Size consistency of a 2-RDM bound: 4 electrons in 4 orbitals of the triplet [C]=CO, far from 4 electrons in 4 orbitals of triplet 1-azabutadiene with its H5–C1–C2–C3 dihedral at 160°

A. The triplet C₂H₂O (SMILES [C]=CO, with its heavy atoms numbered from the left). Bond lengths in Å: C1–C2 1.34. We keep 4 electrons in 4 atom-centred combinations of ROHF/def2-SVP orbitals of the triplet, and freeze the other 18. They are 1 = sp(C1), 2 = p(C1), 3 = p(C2), 4 = p′(C1).

B. Triplet 1-azabutadiene (C₃H₅N, SMILES C=CC=N, with its heavy atoms numbered from the left), turned about its C1–C2 bond so that the dihedral H5–C1–C2–C3 is 160° (from 177°). Bond lengths in Å: C1–C2 1.36; C2–C3 1.40. We keep 4 electrons in 4 localized ROHF/6-31G* orbitals of the triplet, and freeze the other 26. Filled in the mean field: 5 = π(C1–C2–C3). Half filled: 6 = p(N), 7 = p(C1) − p(C3). Empty: 8 = π*(C1–C2–C3).

H = Σ h_pq E_pq + ½ Σ (pq|rs)(E_pq E_rs − δ_qr E_ps), where E_pq = a_p†a_q + b_p†b_q, and a and b annihilate up and down electrons. Our bounds are for this finite model, defined by these rounded integrals, with h_pq = h_qp, (pq|rs) = (qp|rs) = (rs|pq) and all others zero. All energies are in millihartree.
h11 = −1896, h22 = −1721, h33 = −1161, h44 = −1674, h55 = −1313, h66 = −1187, h77 = −1118, h88 = −947, h12 = −8, h13 = 30, h14 = 10, h23 = −99, h24 = 2, h34 = 3, h56 = −1, h57 = 71, h58 = 62, h67 = 7, h68 = −4, h78 = 28
(11|11) = 615, (11|22) = 537, (11|33) = 271, (11|44) = 497, (22|22) = 608, (22|33) = 327, (22|44) = 507, (33|33) = 567, (33|44) = 324, (44|44) = 527, (55|55) = 414, (55|66) = 205, (55|77) = 327, (55|88) = 419, (66|66) = 643, (66|77) = 288, (66|88) = 232, (77|77) = 368, (77|88) = 347, (88|88) = 450
(12|12) = 83, (13|13) = 3, (14|14) = 74, (23|23) = 8, (24|24) = 28, (34|34) = 3, (56|56) = 1, (57|57) = 80, (58|58) = 97, (67|67) = 5, (68|68) = 2, (78|78) = 87
(11|12) = −12, (11|13) = 4, (11|14) = −2, (11|23) = −23, (11|34) = −1, (22|12) = 6, (22|13) = −3, (22|14) = −4, (22|23) = −19, (22|24) = −1, (22|34) = −1, (33|12) = −4, (33|13) = 1, (33|14) = 1, (33|23) = −10, (33|24) = −1, (33|34) = 1, (44|12) = −2, (44|13) = −2, (44|14) = −6, (44|23) = −13, (44|24) = −1, (44|34) = −1, (55|56) = −5, (55|57) = 20, (55|58) = −45, (55|67) = 1, (55|68) = 3, (55|78) = 35, (66|56) = 7, (66|57) = −58, (66|58) = −3, (66|67) = −1, (66|68) = −3, (66|78) = −74, (77|56) = −1, (77|57) = −32, (77|58) = 23, (77|67) = 1, (77|78) = −36, (88|56) = −4, (88|57) = 4, (88|58) = −53, (88|67) = 1, (88|68) = 3, (88|78) = 21
(12|13) = −10, (12|23) = −6, (12|24) = −2, (12|34) = 1, (14|24) = 4, (14|34) = −4, (56|57) = −1, (56|58) = 2, (56|67) = −1, (56|68) = −1, (56|78) = −2, (57|58) = 27, (57|67) = −1, (57|78) = 76, (58|67) = −1, (58|68) = −2, (58|78) = 8, (67|68) = −1

A and B are so far apart that they don't interact, but we treat them as one system, with one electron removed, so N = 7. Does the error of a lower bound add over the two, and how cheaply can we bound the energy E of the lowest doublet to within 0.5, using no density matrix that covers a whole molecule? The variational 2-RDM (two-electron reduced density matrix) lower bound, or bootstrap, is a semidefinite program. Its unknowns are the one- and two-body moments (expectation values), and it minimizes ⟨H⟩ under conditions that the true state meets. The moments that it finds, the minimizer, need not be those of any state. They can be taken real, and averaged over spin rotations, the changes of orbitals' signs that leave H unchanged and a common phase of A's orbitals. For an open shell, averaging over rotations makes the program smaller but the bound weaker. We start with the sum rules ⟨N⟩ = 7, ⟨E_pq N⟩ = 7⟨E_pq⟩ and ⟨S²⟩ = ¾, and with ⟨O†O⟩ ≥ 0 for every O that removes two electrons (the P condition), adds two (Q) or moves one (G). At each step we try further conditions, going on to larger ones, up to a limit, if none gains much. We shortlist them by their results, and from that list keep the cheapest that meets the target, or else the cheapest that gains at least nine tenths as much as the best.

For orbital 1, say, α1 = a1†a1, β1 = b1†b1, α1′ = 1 − α1, n1 = E11, m1 = 2 − n1, q1 = n1 − 1, S1 is its spin, and z1, s1 and d1 project on zero, single and double occupation. A configuration lists the number of electrons in each orbital. The upper bound comes from a trial state, here the lowest doublet eigenvector, at −7439.17. Its main configurations, with their weights rounded down, are 21102100 60.6%, 22002100 21.1%, 20202100 8.5%, 01122100 1.4%, 21100120 1.3%, 12102100 1.2%. Numbers are computed in floating point unless they are called proved. Proved bounds are rounded outwards. Unproved energies and gains can be off by 1 in their last digit, as we round them so that they add up. Working uses the printed numbers, an expectation value given without working uses the unrounded moments, and a 0 may be a small number rounded.

The best way to share the electrons is A with 4 electrons and spin 0, at −4418.43, and B with 3 electrons and spin ½, at −3020.74. On each alone, P, Q and G leave gaps of 1.85 and 0.24, which add up to 2.09. H has no terms that link A and B, so equally good minimizers can differ in the moments that do, and a difference or violation there may cost no energy.

Step 1. P, Q and G give −7474.89, which leaves a gap of 35.72. We show a few of the moments, rounded, in units of 10⁻³. We mostly pick ones that differ a lot from the trial state's, or that a test below depends on.
moment | meaning | trial state | minimizer
n7 | electrons in orbital 7 | 66 | 342
q3 | excess electrons in p(C2) of A | −134 | −281
m1n4 | holes in sp(C1) of A times electrons in p′(C1) of A | 92 | 190
q3n4 | excess electrons in p(C2) of A times electrons in p′(C1) of A | −12 | −119
q6n7 | excess electrons in p(N) of B times electrons in orbital 7 | −2 | −64
S2·S6 | spin correlation of p(C1) of A and p(N) of B | 0 | −119
E85 | an electron from π(C1–C2–C3) of B to π*(C1–C2–C3) of B | 7 | 22
Against the trial state, the minimizer changes the terms of H that move no electrons by −52.2. Among the others, it saves most on moving an electron from π(C1–C2–C3) of B to π*(C1–C2–C3) of B (−18.3), then a pair from sp(C1) of A to p(C1) of A (−7.1), then a pair from π(C1–C2–C3) of B to π*(C1–C2–C3) of B (−7.0).

From the trial state to the minimizer, A's mean number of electrons goes 4.0000 → 3.7041, its variance 0.0000 → 0.0122 and its squared spin 0.0000 → 0.3307. A's energy changes by +75.41, and B's by −111.13.

At each step we separately build a bound on each molecule's own energy, and may reserve a numbered test for one of them, even if other kinds of test promise more. To find the other numbered tests, we scan thousands of simple inequalities at the minimizer, and pick a few that it breaks, favouring short ones with a large estimated gain.

(1) X = m1 − q2 − q3 − n4, or 4 less the electrons in molecule A, takes integer values, so X² ≥ X.
⟨X⟩ = ⟨m1 − q2 − q3 − n4⟩ = 135 − (−40) − (−281) − 160 = 296
⟨X²⟩ = ⟨2 + m1 + n4 + 2 z1 − s2 − s3 + 2 d4 − 2 m1q2 − 2 m1q3 − 2 m1n4 + 2 q2q3 + 2 q2n4 + 2 q3n4⟩ = 2000 + 135 + 160 + 2(50) − 628 − 624 + 2(70) − 2(36) − 2(−58) − 2(190) + 2(−212) + 2(−91) + 2(−119) = 103
⟨½X(X − 1)⟩ = ½(103) − ½(296) = −96.5, which is impossible. The trial state gives 0.

(2) An odd number of electrons in π(C1–C2–C3) of B, orbital 7 and π*(C1–C2–C3) of B leaves a net spin. With Y = m5 − 2 q6 − n7 − n8 + 1 and T = S5 + S7 + S8, Y + 2Tz is odd, so its square is at least 1, and averaging over rotations gives 3Y² + 4T² ≥ 3.
⟨Y²⟩ = ⟨5 + 3 m5 − 4 q6 − n7 − n8 + 2 z5 − 4 s6 + 2 d7 + 2 d8 − 4 m5q6 − 2 m5n7 − 2 m5n8 + 4 q6n7 + 4 q6n8 + 2 n7n8⟩ = 5000 + 3(122) − 4(20) − 342 − 56 + 2(53) − 4(976) + 2(26) + 2(18) − 4(−37) − 2(217) − 2(112) + 4(−64) + 4(−4) + 2(41) = 478
⟨T²⟩ = ⟨¾ s5 + ¾ s7 + ¾ s8 + 2 S5·S7 + 2 S5·S8 + 2 S7·S8⟩ = ¾(17) + ¾(289) + ¾(20) + 2(−15) + 2(0) + 2(−16) = 182.5
⟨3Y² + 4T² − 3⟩ = 3(478) + 4(182.5) − 3000 = −836, which is impossible. The trial state gives 24.6.

(3) Let F be the part of H on molecule A.
Diagonalizing it for each number of electrons and spin that can occur there, and rounding down to eighths, shows that F is at least: (0, 0) 0, (1, ½) −1897.875, (2, 0) −3215.25, (2, 1) −3196.375, (3, ½) −4024.875, (3, 3/2) −3995, (4, 0) −4418.5, (4, 1) −4376, (4, 2) −4188, (5, ½) −4368.875, (5, 3/2) −4167.125, (6, 0) −3843.25, (6, 1) −3700, (7, ½) −2744.375, (8, 0) −1133.
With X = n1 + n2 + n3 + n4 − 4, it follows that F ≥ L = −4418.875 − 394 X. This is a subsystem constraint.
As plain numbers, the minimizer has ⟨F⟩ = −4343.02 and ⟨X⟩ = −0.2959, so ⟨F − L⟩ = −4343.02 + 4418.875 + 394(−0.2959) ≈ −40.73, which is impossible. The trial state gives 0.45.

Erdahl's T1 condition is ⟨O†O + OO†⟩ ≥ 0 for any sum O of products of three annihilators. The three-body terms cancel. T2 is like T1, but for products of a creator followed by two annihilators. Braces limit O to some orbitals. Three sets in braces give the orbitals for each of O's three factors. Doublet or quartet limits O to that spin. We can ask that a few orbitals have a positive reduced density matrix, with only the electron numbers and spins that the other orbitals can complete. Its higher moments are new unknowns, shared with any other condition on those orbitals.
A condition's cost is its number of Lagrange multipliers: one for an equation or inequality, and r(r + 1)/2 for each spin block with r rows, which makes 6304 for P, Q and G. Its least eigenvalue is that of its matrix at the current minimizer, in the moments' units, with a row for each distinct product of operators. Its gain is the rise in the bound when we add it and solve again. A density matrix has a row for each allowed state. Higher moments are chosen to make the least eigenvalue as large as possible, even where kept conditions share them.
We usually include T1 or T2 on one whole molecule, drawn at random. To search for good orbitals for another condition, we estimate the gains of many choices, solve with up to three of the most promising, and list the best. Other candidates may just take the orbitals of a numbered test. In all we solve with 14 conditions, and list 9.
condition | cost | least eigenvalue | gain
(1) alone | 1 | – | 31.34
(2) alone | 1 | – | 6.77
(3) alone | 1 | – | 32.01
density matrix of {5,7,8} | 105 | −2.0 | 15.83
T2 on {5,8}†{5,7}{5,7,8} | 157 | −16 | 2.64
doublet T1 on {7,8}{5,6,7}{5,6,8} | 171 | −32 | 23.21
quartet T2 on {1,2,3,5} | 300 | −16 | 2.22
T2 on {1,2,3} | 423 | −32 | 4.20
T2 on {1,2,3,4} | 2380 | −37 | 4.82
We keep (3) alone, and the gap falls to 3.71.

Step 2. The unit is now 10⁻⁴.
moment | meaning | trial state | minimizer
n4 | electrons in p′(C1) of A | 499 | 3651
m5n7 | holes in π(C1–C2–C3) of B times electrons in orbital 7 | 1104 | 1532
m5n8 | holes in π(C1–C2–C3) of B times electrons in π*(C1–C2–C3) of B | 421 | 636
S4·S6 | spin correlation of p′(C1) of A and p(N) of B | 0 | −924
E21² | a pair from sp(C1) of A to p(C1) of A | −106 | −1117

A's mean number of electrons goes 4.0000 → 3.9175, its variance 0.0000 → 0.0024 and its squared spin 0.0000 → 0.5959. A's energy changes by +32.04, and B's by −35.75.

(4) An odd number of electrons in π(C1–C2–C3) of B, orbital 7 and π*(C1–C2–C3) of B leaves a net spin. With Y = m5 − n7 − n8 + 1 and T = S5 + S7 + S8, Y + 2Tz is odd, so 3Y² + 4T² ≥ 3.
⟨Y²⟩ = ⟨1 + 3 m5 − n7 − n8 + 2 z5 + 2 d7 + 2 d8 − 2 m5n7 − 2 m5n8 + 2 n7n8⟩ = 10000 + 3(971) − 1429 − 319 + 2(387) + 2(249) + 2(123) − 2(1532) − 2(636) + 2(158) = 8663
⟨T²⟩ = ⟨¾ s5 + ¾ s7 + ¾ s8 + 2 S5·S7 + 2 S5·S8 + 2 S7·S8⟩ = ¾(197) + ¾(931) + ¾(74) + 2(−119) + 2(−1) + 2(−61) = 539.5
⟨3Y² + 4T² − 3⟩ = 3(8663) + 4(539.5) − 30000 = −1853, which is impossible. The trial state gives 13.9.

(5) X = n7 + n8 − m5, the electrons in π(C1–C2–C3) of B, orbital 7 and π*(C1–C2–C3) of B less 2, takes integer values, so X² ≥ X.
⟨X⟩ = ⟨n7 + n8 − m5⟩ = 1429 + 319 − 971 = 777
⟨X²⟩ = ⟨m5 + n7 + n8 + 2 z5 + 2 d7 + 2 d8 − 2 m5n7 − 2 m5n8 + 2 n7n8⟩ = 971 + 1429 + 319 + 2(387) + 2(249) + 2(123) − 2(1532) − 2(636) + 2(158) = 217
⟨½X(X − 1)⟩ = ½(217) − ½(777) = −280, which is impossible. The trial state gives 0.2.

We solve with 13 conditions, and list 9.
condition | cost | least eigenvalue | gain
(1) alone | 1 | – | 2.55
T2 on {5,6} | 39 | −89 | 0.35
(4) for every choice of orbitals | 56 | – | 1.41
density matrix of {5,7,8} | 105 | −8.7 | 2.93
doublet T1 on {5,7}{5,6,7}{5,6,8} | 136 | −142 | 2.93
T2 on {5,8}†{5,6,7}{5,6,7} | 192 | −97 | 1.04
T1 on {1,5,7,8} | 220 | −130 | 2.88
T1 on {1,2,3,4} | 220 | −262 | 0.00
quartet T1 on {1,2,3,5,6,7,8} | 630 | −80 | 1.48
We keep the density matrix of {5,7,8}, and the gap falls to 0.78.

Step 3.
moment | meaning | trial state | minimizer
n4 | electrons in p′(C1) of A | 499 | 1550
S4·S6 | spin correlation of p′(C1) of A and p(N) of B | 0 | −379
S6·S7 | spin correlation of p(N) of B and orbital 7 | 13 | 130
E21² | a pair from sp(C1) of A to p(C1) of A | −106 | −484
E41² | a pair from sp(C1) of A to p′(C1) of A | −2939 | −3279

A's mean number of electrons goes 4.0000 → 3.9979, its variance 0.0000 → 0.0010 and its squared spin 0.0000 → 0.1996. A's energy changes by +0.39, and B's by −1.17.

(6) The spin of p(N) of B can couple to orbital 7 only while that holds one electron, and S6·S7 is −¾ in a singlet and ¼ in a triplet. So S6·S7 ≤ ¼ s7.
⟨¼ s7 − S6·S7⟩ = ¼(239) − 130 ≈ −70, which is impossible. The trial state gives 45.

A triangle inequality says that the probabilities of an occupation pattern on three spin orbitals and of its opposite have a nonnegative sum.
We solve with 15 conditions, and list 10.
condition | cost | least eigenvalue | gain
density matrix of {6,7} | 15 | −38 | 0.04
(6) for every choice of orbitals | 56 | – | 0.03
density matrix of {6,7,8} | 105 | −11 | 0.23
doublet T1 on {5,7}{5,6,7}{5,6,8} | 136 | −77 | 0.07
doublet T1 on {5,6}{5,6,7}{5,7,8} | 136 | −77 | 0.26
T2 on {5,6,7} | 423 | −140 | 0.09
quartet T1 on {1,2,3,5,6,7,8} | 630 | −28 | 0.00
T2 on {5,6,7}†{5,7}{6,7,8} | 681 | −136 | 0.15
all triangle inequalities | 1120 | 0 | 0.00
T2 on {1,2,3,4} | 2380 | −252 | 0.00
The last addition has cut the gain of doublet T1 on {5,7}{5,6,7}{5,6,8} from 2.93 to 0.07. We keep doublet T1 on {5,6}{5,6,7}{5,7,8}, and the gap falls to 0.52.

Step 4.
moment | meaning | trial state | minimizer
n4 | electrons in p′(C1) of A | 499 | 1426
S4·S6 | spin correlation of p′(C1) of A and p(N) of B | 0 | −302
S5·S6 | spin correlation of π(C1–C2–C3) of B and p(N) of B | −14 | −10
S6·S7 | spin correlation of p(N) of B and orbital 7 | 13 | 65
E21² | a pair from sp(C1) of A to p(C1) of A | −106 | −450
Against the trial state, the minimizer changes the terms of H that move no electrons by −5.73. Among the others, it saves most on moving a pair from sp(C1) of A to p(C1) of A (−2.85), then a pair from sp(C1) of A to p′(C1) of A (−2.27), then two electrons from sp(C1) of A to p(C1) of A and p(C2) of A (−0.92).

A's mean number of electrons goes 4.0000 → 3.9998, its variance 0.0000 → 0.0001 and its squared spin 0.0000 → 0.1751. A's energy changes by −0.39, and B's by −0.13.

(7) This tests the spins and occupations of π(C1–C2–C3) of B, p(N) of B and orbital 7 with the T2 operators u = b7†b6a7, v = b5†a5b6, w = α7a6 and x = β7a6, writing (u,v) for ⟨u†v + vu†⟩.
(u,u) = ⟨β6α7β7′ + β6′α7′β7⟩ = ⟨½ n7 − d7 − ⅔ S6·S7⟩ = ½(669) − 217 − ⅔(65) ≈ 74
(v,v) = ⟨α5β5′β6 + α5′β5β6′⟩ = ⟨½ m5 − z5 − ⅔ S5·S6⟩ = ½(859) − 335 − ⅔(−10) ≈ 101
(w,w) = ⟨α6α7 + α6′α7⟩ = ⟨½ n7⟩ = ½(669) = 334.5
(x,x) = ⟨α6β7 + α6′β7⟩ = ⟨½ n7⟩ = ½(669) = 334.5
(u,v) = ⟨a5†b7†b5a7⟩ = ⟨−⅔ S5·S7⟩ = −⅔(−140) ≈ 93
(u,w) = ⟨−a6†b7†b6a7⟩ = ⟨⅔ S6·S7⟩ = ⅔(65) ≈ 43
(u,x) = ⟨a6†b7†b6a7⟩ = ⟨−⅔ S6·S7⟩ = −⅔(65) ≈ −43
(v,w) = 0
(v,x) = 0
(w,x) = ⟨α7β7⟩ = ⟨d7⟩ = 217
For O = 4u − 3v − w + x, (O,O) = 16(74) + 9(101) + 334.5 + 334.5 − 24(93) − 8(43) + 8(−43) + 6(0) − 6(0) − 2(217) = −592, which is impossible. The trial state gives 503.

We solve with 12 conditions, and list 9.
condition | cost | least eigenvalue | gain
density matrix of {6,7,8} | 105 | −2.9 | 0.02
density matrix of {5,6,7} | 105 | −5.2 | 0.03
T1 on {1,2,3,4} | 220 | −166 | 0.00
quartet T2 on {1,2,3,4} | 300 | −82 | 0.00
(7) for every choice of orbitals | 336 | – | 0.01
T2 on {1,2,3,4}†{1,3}{1,2,3} | 606 | −173 | 0.00
quartet T1 on {1,2,3,4,6,7,8} | 630 | −19 | 0.00
doublet T1 on {1,2,3,4,5} | 820 | −166 | 0.00
all triangle inequalities | 1120 | 0.22 | 0.00
We keep the density matrix of {5,6,7}, and the gap falls to 0.49.

In place of our additions, the density matrices of {1,2,3,4} and {5,6,7,8} would treat each molecule exactly, cost 1888 and leave 0.00. Since H conserves A's number of electrons, we could also fix it with further sum rules, and take the least of the bounds for all possible numbers. For those nearest the trial state's, P, Q and G alone then give −7317.62 for 3, −7441.74 for 4 and −6680.76 for 5.

T2′ extends T2 by letting each of its two squares add its own single annihilators, on any of the same orbitals, to O.
Our four additions cost 347, and meet the target. Leaving out each addition in turn would lose 8.34, 0.25, 0.17 and 0.03. For comparison, P, Q and G would leave 5.84 with all of T1 at a cost of 15792, or 18.58 with all of T2′ at a cost of 164856.

For the member of the multiplet with Sz = S, which S₊ annihilates, instead of the average over rotations, P, Q and G alone would cost 18200 and leave an energy gap of 34.56.

For the conditions that we kept, the Lagrange multipliers write H as a constant plus terms with nonnegative expectation values (a sum-of-squares certificate, too long to print). Rounding them and the trial state, checking in exact arithmetic and rounding the result outwards proves −7439.66 ≤ E ≤ −7439.17.
Evaluating the certificate in the trial state shows where the remaining gap is, rounded so as to add up: 0.02 in G, 0.45 in (3), 0.01 in doublet T1 on {5,6}{5,6,7}{5,7,8} and 0.01 in the density matrix of {5,6,7}. The other conditions have under 0.01 each.